A wire network of nine cells at flux 1/10 per square

· 1 · 2 3
· 4 5 6 ·
7 8 9 9 ·

Equal digits mark the unit squares of one cell, and thin wires follow the cells' outlines. With f = 1/10 flux quanta per square, bound the lowest eigenvalue λ of (−i d/ds − a)², where a is the vector potential along a wire and junctions are Kirchhoff. In a superconductor, λ sets the Little–Parks shift of Tc.

Bounds are rounded outwards (lower ones down, upper ones up). Percentages come from the printed bounds.

From the picture's lower left corner, the junctions are at A(4, 3), B(1, 2), C(2, 2), D(3, 2), E(4, 2), F(1, 1), G(2, 1), H(3, 1), I(4, 1), J(1, 0), K(2, 0). A ring of length P whose flux is δ from an integer costs at least (2πδ/P)². Share out each wire's kinetic energy among rings:

cells enclosed | wires | P | flux | level | share | share×level ≥
1 | BC BC′ | 4 | 1/10 | π²/400 | 1/2 | 0.0123
3 | AE AE′ | 4 | 1/10 | π²/400 | 1/3 | 0.0082
7 | FJ FJ′ | 4 | 1/10 | π²/400 | 1/3 | 0.0082
1, 4 | BC′ BF CG FG | 6 | 1/5 | π²/225 | 1/6 | 0.0073
2, 3 | AD AE′ DE | 6 | 1/5 | π²/225 | 1/3 | 0.0146
2, 3, 6 | AD AE′ DH EI HI | 8 | 3/10 | 9π²/1600 | 1/6 | 0.0092
4, 8, 9 | BC BF CG FJ GH HI IK JK | 10 | 2/5 | 4π²/625 | 1/6 | 0.0105
1, 4, 7, 8 | BC′ BF CG FJ′ GK JK | 10 | 2/5 | 4π²/625 | 1/6 | 0.0105
2, 5, 6, 9 | AD AE CD CG EI GK IK | 10 | 1/2 | π²/100 | 1/3 | 0.0328
4, 5, 8, 9 | BC BF CD DH FJ HI IK JK | 10 | 1/2 | π²/100 | 1/6 | 0.0164
5, 6, 8, 9 | CD CG DE EI FG FJ IK JK | 10 | 1/2 | π²/100 | 1/6 | 0.0164
6, 7, 8, 9 | DE DH EI FG FJ′ GH IK JK | 12 | 1/2 | π²/144 | 1/6 | 0.0114
1, 4, 5, 7, 8 | BC′ BF CD DH FJ′ GH GK JK | 12 | 1/2 | π²/144 | 1/6 | 0.0114
2, 3, 4, 5, 6 | AD AE′ BC BF CD EI FG GH HI | 12 | 1/2 | π²/144 | 1/6 | 0.0114

No wire's shares may exceed 1 in all, and each wire collects share×level from every ring through it. The phase θ is for later.

wire | cells beside it | ℓ | θ = 2πf∫x dy | share used | cost per probability
AD | 2 | 2 | −3π/5 | 1 | 0.0146 + 0.0092 + 0.0328 + 0.0114 = 0.0680
AE | 2, 3 | 1 | −4π/5 | 2/3 | 0.0082 + 0.0328 = 0.0410
AE′ | 3 | 3 | −π | 1 | 0.0082 + 0.0146 + 0.0092 + 0.0114 = 0.0434
BC | 1, 4 | 1 | 0 | 1 | 0.0123 + 0.0105 + 0.0164 + 0.0114 = 0.0506
BC′ | 1 | 3 | −π/5 | 1 | 0.0123 + 0.0073 + 0.0105 + 0.0114 = 0.0415
BF | 4 | 1 | −π/5 | 1 | 0.0073 + 0.0105 + 0.0105 + 0.0164 + 0.0114 + 0.0114 = 0.0675
CD | 5 | 1 | 0 | 1 | 0.0328 + 0.0164 + 0.0164 + 0.0114 + 0.0114 = 0.0884
CG | 4, 5 | 1 | −2π/5 | 1 | 0.0073 + 0.0105 + 0.0105 + 0.0328 + 0.0164 = 0.0775
DE | 2, 6 | 1 | 0 | 2/3 | 0.0146 + 0.0164 + 0.0114 = 0.0424
DH | 5, 6 | 1 | −3π/5 | 2/3 | 0.0092 + 0.0164 + 0.0114 + 0.0114 = 0.0484
EI | 6 | 1 | −4π/5 | 1 | 0.0092 + 0.0328 + 0.0164 + 0.0114 + 0.0114 = 0.0812
FG | 4, 8 | 1 | 0 | 2/3 | 0.0073 + 0.0164 + 0.0114 + 0.0114 = 0.0465
FJ | 7, 8 | 1 | −π/5 | 5/6 | 0.0082 + 0.0105 + 0.0164 + 0.0164 = 0.0515
FJ′ | 7 | 3 | 0 | 5/6 | 0.0082 + 0.0105 + 0.0114 + 0.0114 = 0.0415
GH | 5, 9 | 1 | 0 | 2/3 | 0.0105 + 0.0114 + 0.0114 + 0.0114 = 0.0447
GK | 8, 9 | 1 | −2π/5 | 2/3 | 0.0105 + 0.0328 + 0.0114 = 0.0547
HI | 6, 9 | 1 | 0 | 2/3 | 0.0092 + 0.0105 + 0.0164 + 0.0114 = 0.0475
IK | 9 | 3 | −4π/5 | 1 | 0.0105 + 0.0328 + 0.0164 + 0.0164 + 0.0114 = 0.0875
JK | 8 | 1 | 0 | 1 | 0.0105 + 0.0105 + 0.0164 + 0.0164 + 0.0114 + 0.0114 = 0.0766

The cheapest wire bounds the whole, so λ ≥ 0.0410, set by AE. From above, London's trial state has constant modulus. If its phase winds (0, 0, 0, 0, 0, 0, 0, 0, 0) times around the cells, its loop currents 2πj obey Kirchhoff's equations, with lengths as resistances and winding − flux as the source:

4j₁ − j₄ = −1/10
4j₂ − j₃ − j₆ = −1/10
−j₂ + 4j₃ = −1/10
−j₁ + 4j₄ − j₅ − j₈ = −1/10
−j₄ + 4j₅ − j₆ − j₉ = −1/10
−j₂ − j₅ + 4j₆ − j₉ = −1/10
4j₇ − j₈ = −1/10
−j₄ − j₇ + 4j₈ − j₉ = −1/10
−j₅ − j₆ − j₈ + 6j₉ = −1/5

Thus j ≈ (−0.04351, −0.05371, −0.03843, −0.07404, −0.08050, −0.07643, −0.04304, −0.07215, −0.07151), and Σj×(right side) ≈ 0.06248. Times 4π², over the total length 28, this gives λ ≤ 0.08810. The windings (0, 0, 0, 0, 0, 0, 0, 0, 1) give the next-lowest value, 0.1730.

Solving on each wire gives an exact count. The levels below k² number Σ⌊kℓ/π⌋ plus the negative pivots of the Hermitian matrix with diagonal Σ cot kℓ and off-diagonals −Σexp(iθ)/sin kℓ.

Here every kℓ is below π, so only the pivots count.

k | pivots, A to K | count
0.2888 | 5.75, 7.58, 8.11, 9.53, 4.92, 8.62, 9.35, 6.18, 1.68, 3.55, 0.0047 | 0
0.2889 | 5.75, 7.58, 8.11, 9.52, 4.92, 8.62, 9.35, 6.17, 1.68, 3.55, −0.0032 | 1

The count gives 0.083405 ≤ λ ≤ 0.083464. The rings reach 49% of that upper bound, and London's exceeds it by 5.6%.

The three methods at this and other fields:

flux f | rings' bound, best shares | λ | London's bound | windings
1/16 | 0.0186 | 0.0338 to 0.0339 | 0.0345 | (0, 0, 0, 0, 0, 0, 0, 0, 0)
1/10 | 0.0439 | 0.083405 to 0.083464 | 0.0881 | (0, 0, 0, 0, 0, 0, 0, 0, 0)
1/8 | 0.0623 | 0.121 to 0.122 | 0.138 | (0, 0, 0, 0, 0, 0, 0, 0, 0)
3/16 | 0.103 | 0.195 to 0.196 | 0.219 | (0, 0, 0, 0, 0, 0, 0, 0, 1)
1/4 | 0.162 | 0.278 to 0.279 | 0.334 | (0, 0, 0, 0, 0, 0, 0, 0, 1)
3/8 | 0.128 | 0.320 to 0.321 | 0.468 | (0, 1, 0, 1, 0, 0, 0, 0, 1)
1/2 | 0.154 | 0.310 to 0.311 | 0.505 | (0, 0, 1, 1, 0, 1, 1, 0, 1)